Positive operators on three qubits: is (A + B)² ≥ A²?

X, Y, Z are Pauli matrices, and a string is a product of them. Show that A and B are nonnegative, and decide whether (A + B)² ≥ A², as it would be for numbers.
  (a) A = 4 − X₁X₃ − X₁Z₃ − 3Y₂Y₃; B = 8 + 4X₁ + 2X₁Z₂ − 3X₂Z₃
  (b) A = 5 − 3X₁X₃ + 3X₁Z₃ − Y₂Y₃; B = 6 − X₁ + 3X₁Z₂ + 4X₂Z₃
  (c) A = 4 + 3X₁X₃ + X₁Z₃ − Y₂Y₃; B = 6 − X₁ − 4X₁Z₂ − 3X₂Z₃

Bounds are rounded outwards (lower ones down, upper ones up).

(a) A sum Σ aP of mutually anticommuting strings squares to Σ a², so it is at least −√(Σ a²). Splitting the terms into such groups,
  −X₁X₃ − X₁Z₃ − 3Y₂Y₃ ≥ −√(1 + 1 + 9) = −√11
and A ≥ 4 − √11 ≥ 0.68. Likewise
  2X₁Z₂ − 3X₂Z₃ ≥ −√(4 + 9) = −√13
  4X₁ ≥ −4
and B ≥ 4 − √13 ≥ 0.39. If A and B commuted, that would settle it. But AB − BA = −18iX₁X₂Y₃.

Anticommuting pairs drop out of the symmetric product: AB + BA = 64 − 8X₃ + 14Z₂X₃ − 16X₁X₃ − 8Z₃ − 4Z₂Z₃ + 6X₁X₂ − 16X₁Z₃ − 24X₁Y₂Y₃ − 48Y₂Y₃ + 32X₁ + 16X₁Z₂ − 24X₂Z₃, and B² = 93 + 16Z₂ − 24X₁X₂Z₃ + 64X₁ + 32X₁Z₂ − 48X₂Z₃. The question is whether M = (A + B)² − A² = AB + BA + B² = 157 + 2H is nonnegative, where H = −4X₃ + 7Z₂X₃ − 8X₁X₃ − 4Z₃ − 2Z₂Z₃ + 3X₁X₂ − 8X₁Z₃ − 12X₁Y₂Y₃ − 24Y₂Y₃ + 48X₁ + 24X₁Z₂ − 36X₂Z₃ + 8Z₂ − 12X₁X₂Z₃.

Take these blocks side by side (unnormalized, with Z = 1 on ↑):
  |↑⟩ − |↓⟩ on site 1, with ⟨X₁⟩ = −1
  |↑↑⟩ + 2|↑↓⟩ + |↓↑⟩ − |↓↓⟩ on sites 2 and 3, with ⟨X₂⟩ = −2/7, ⟨Z₂⟩ = 3/7, ⟨X₃⟩ = 2/7, ⟨Z₃⟩ = ⟨Z₂Z₃⟩ = −3/7, ⟨X₂Z₃⟩ = ⟨Y₂Y₃⟩ = ⟨Z₂X₃⟩ = 6/7
A term's mean is the product of its parts' means in the blocks. This gives ⟨H⟩ = −4·(2/7) + 7·(6/7) − 8·(−1)·(2/7) − 4·(−3/7) − 2·(−3/7) + 3·(−1)·(−2/7) − 8·(−1)·(−3/7) − 12·(−1)·(6/7) − 24·(6/7) + 48·(−1) + 24·(−1)·(3/7) − 36·(6/7) + 8·(3/7) − 12·(−1)·(6/7) = −550/7 ≤ −78.5714. Then ⟨M⟩ = 157 + 2·(−550/7) = −1/7 ≤ −0.1428, so the inequality is false. M's least eigenvalue (uncertified) is about −1.019.

(b) Grouping the terms,
  −3X₁X₃ + 3X₁Z₃ − Y₂Y₃ ≥ −√(9 + 9 + 1) = −√19
and A ≥ 5 − √19 ≥ 0.64. Likewise
  3X₁Z₂ + 4X₂Z₃ ≥ −√(9 + 16) = −5
  −X₁ ≥ −1
and B ≥ 0. But AB − BA = 18iX₁X₂Y₃.

Now AB + BA = 60 + 6X₃ − 26Z₂X₃ − 36X₁X₃ − 6Z₃ + 18Z₂Z₃ + 24X₁X₂ + 36X₁Z₃ + 2X₁Y₂Y₃ − 12Y₂Y₃ − 10X₁ + 30X₁Z₂ + 40X₂Z₃, and B² = 62 − 6Z₂ − 8X₁X₂Z₃ − 12X₁ + 36X₁Z₂ + 48X₂Z₃. The question is whether M = AB + BA + B² = 122 + 2H is nonnegative, where H = 3X₃ − 13Z₂X₃ − 18X₁X₃ − 3Z₃ + 9Z₂Z₃ + 12X₁X₂ + 18X₁Z₃ + X₁Y₂Y₃ − 6Y₂Y₃ − 11X₁ + 33X₁Z₂ + 44X₂Z₃ − 3Z₂ − 4X₁X₂Z₃.

Take these blocks side by side:
  |↑⟩ + |↓⟩ on site 1, with ⟨X₁⟩ = 1
  3|↑↑⟩ + 2|↑↓⟩ − 5|↓↑⟩ + 2|↓↓⟩ on sites 2 and 3, with ⟨X₂⟩ = −11/21, ⟨Z₂⟩ = ⟨Z₂Z₃⟩ = −8/21, ⟨X₃⟩ = −4/21, ⟨Z₃⟩ = 13/21, ⟨X₂Z₃⟩ = −19/21, ⟨Y₂Y₃⟩ = −16/21, ⟨Z₂X₃⟩ = 16/21
This gives ⟨H⟩ = 3·(−4/21) − 13·(16/21) − 18·(−4/21) − 3·(13/21) + 9·(−8/21) + 12·(−11/21) + 18·(13/21) − 16/21 − 6·(−16/21) − 11 + 33·(−8/21) + 44·(−19/21) − 3·(−8/21) − 4·(−19/21) = −436/7 ≤ −62.2857. Then ⟨M⟩ = 122 + 2·(−436/7) = −18/7 ≤ −2.5714, so the inequality is false. M's least eigenvalue is about −2.629.

(c) Grouping the terms,
  3X₁X₃ + X₁Z₃ − Y₂Y₃ ≥ −√(9 + 1 + 1) = −√11
and A ≥ 4 − √11 ≥ 0.68. Likewise
  −4X₁Z₂ − 3X₂Z₃ ≥ −√(16 + 9) = −5
  −X₁ ≥ −1
and B ≥ 0. But AB − BA = 26iX₁X₂Y₃.

Now AB + BA = 48 − 6X₃ − 18Z₂X₃ + 36X₁X₃ − 2Z₃ − 8Z₂Z₃ − 6X₁X₂ + 12X₁Z₃ + 2X₁Y₂Y₃ − 12Y₂Y₃ − 8X₁ − 32X₁Z₂ − 24X₂Z₃, and B² = 62 + 8Z₂ + 6X₁X₂Z₃ − 12X₁ − 48X₁Z₂ − 36X₂Z₃. The question is whether M = AB + BA + B² = 110 + 2H is nonnegative, where H = −3X₃ − 9Z₂X₃ + 18X₁X₃ − Z₃ − 4Z₂Z₃ − 3X₁X₂ + 6X₁Z₃ + X₁Y₂Y₃ − 6Y₂Y₃ − 10X₁ − 40X₁Z₂ − 30X₂Z₃ + 4Z₂ + 3X₁X₂Z₃.

Take these blocks side by side:
  |↑⟩ + |↓⟩ on site 1, with ⟨X₁⟩ = 1
  3|↑⟩ + |↓⟩ on site 2, with ⟨X₂⟩ = 3/5, ⟨Y₂⟩ = 0, ⟨Z₂⟩ = 4/5
  4|↑⟩ − |↓⟩ on site 3, with ⟨X₃⟩ = −8/17, ⟨Y₃⟩ = 0, ⟨Z₃⟩ = 15/17
This gives ⟨H⟩ = −3·(−8/17) − 9·(4/5)·(−8/17) + 18·(−8/17) − 15/17 − 4·(4/5)·(15/17) − 3·(3/5) + 6·(15/17) − 10 − 40·(4/5) − 30·(3/5)·(15/17) + 4·(4/5) + 3·(3/5)·(15/17) = −4843/85 ≤ −56.9764. Then ⟨M⟩ = 110 + 2·(−4843/85) = −336/85 ≤ −3.9529, so the inequality is false. M's least eigenvalue is about −4.710.